Is there a gap in a qubit chain with the move 0111 ↔ 1110?

Each site of an infinite chain has the states |0⟩, |1⟩, and H = Σhᵢ, where hᵢ acts on 4 consecutive sites as 2P₁ + P₂, with orthogonal projectors on
P₁: |0111⟩ − |1110⟩
P₂: the span of |0100⟩, |1101⟩
Bound Δ, the infimum of the positive spectrum over all finite defects and domain walls between zero-energy states.

Lower bounds on the levels εₘ are rounded down.

The moves conserve the count N(1). Up to period 3, the repeating patterns on which no term acts are 0, 1 and 01.

On 5 sites, h₁+h₂ splits the strings on which it acts into connected classes:
00100 (and 6 more with this spectrum): 1
00111 01110 11100: [[1,−1,0], [−1,2,−1], [0,−1,1]], eigenvalues 0, 1, 3
01111 11101: [[1,−1], [−1,2]], characteristic polynomial x² − 3x + 1, eigenvalues (3 − √5)/2, (3 + √5)/2
10111 11110: [[1,−1], [−1,1]], eigenvalues 0, 2

On 7 sites, h₁+h₂+h₃+h₄ has these lowest classes:
0000111 0001110 0011100 0111000 1110000: [[1,−1,0,0,0], [−1,2,−1,0,0], [0,−1,2,−1,0], [0,0,−1,2,−1], [0,0,0,−1,1]], characteristic polynomial x(x² − 3x + 1)(x² − 5x + 5), eigenvalues 0, (3 − √5)/2, (5 − √5)/2, (3 + √5)/2, (5 + √5)/2
0001111 0011101 0111001 1110001 (and 1 more with this spectrum): [[1,−1,0,0], [−1,3,−1,0], [0,−1,2,−1], [0,0,−1,1]], characteristic polynomial x⁴ − 7x³ + 14x² − 8x + 1, eigenvalues 0.173, 0.662, 2.21, 3.96
0011111 0111011 1110011 (and 3 more with this spectrum): [[1,−1,0], [−1,3,−1], [0,−1,1]], characteristic polynomial (x − 1)(x² − 4x + 1), eigenvalues 2 − √3, 1, 2 + √3
0100111 0101110 0111100 1110100: [[2,−1,0,0], [−1,2,−1,0], [0,−1,2,−1], [0,0,−1,3]], characteristic polynomial (x − 3)(x³ − 6x² + 9x − 3), eigenvalues 0.468, 1.65, 3, 3.88
1010111 1011110 1111010: [[1,−1,0], [−1,2,−1], [0,−1,2]], characteristic polynomial x³ − 5x² + 6x − 1, eigenvalues 0.198, 1.55, 3.25
1011111 1111011: [[1,−1], [−1,2]], characteristic polynomial x² − 3x + 1, eigenvalues (3 − √5)/2, (3 + √5)/2

Lower bounds. Let εₘ be the least nonzero level of m consecutive terms with open ends. Terms more than 3 apart commute, so their products are ≥ 0, and ‖h‖ ≤ 2. Squaring the block and adding its translates, as Knabe did, then gives Δ ≥ (mεₘ − 3² × 2)/(m − 3), which no length below makes positive. A semidefinite program also looks for a γ for which H² − γH splits into positive m-term pieces and positive distant products, so Δ ≥ γ.
m | largest matrix | εₘ ≥ | in the class of | unknowns in the program | γ | seconds
4 | 5 | 0.1729 | 0001111 | 48 | fails (≈ −0.81) | 0.08
5 | 6 | 0.1133 | 00001111 | 136 | fails (≈ −0.054) | 0.1
6 | 10 | 0.0784 | 000001111 | 353 | none | 0.2
7 | 15 | 0.0570 | 0000001111 | – | not run | 0.2
8 | 21 | 0.0431 | 00000001111 | – | not run | 0.4
9 | 28 | 0.0337 | 000000001111 | – | not run | 0.6

Upper bounds. H maps a finite defect in such patterns only to other shapes and positions of it, and any positive level among these is at least Δ (z is the Bloch phase per step, tried at ±1). A search of hundreds of defects for low levels gave these examples:
- …000 1 000… cannot move. On it H = 1.
- …000 111 000… only hops, in steps of 1. On it H = 2 − z − z⁻¹. Its rank is 0 at z = 1 but 1 at z = −1. So a band rises continuously from zero, as about 1.0 times the squared change in wave number.

Hence Δ = 0, and no block of any length could give a positive bound.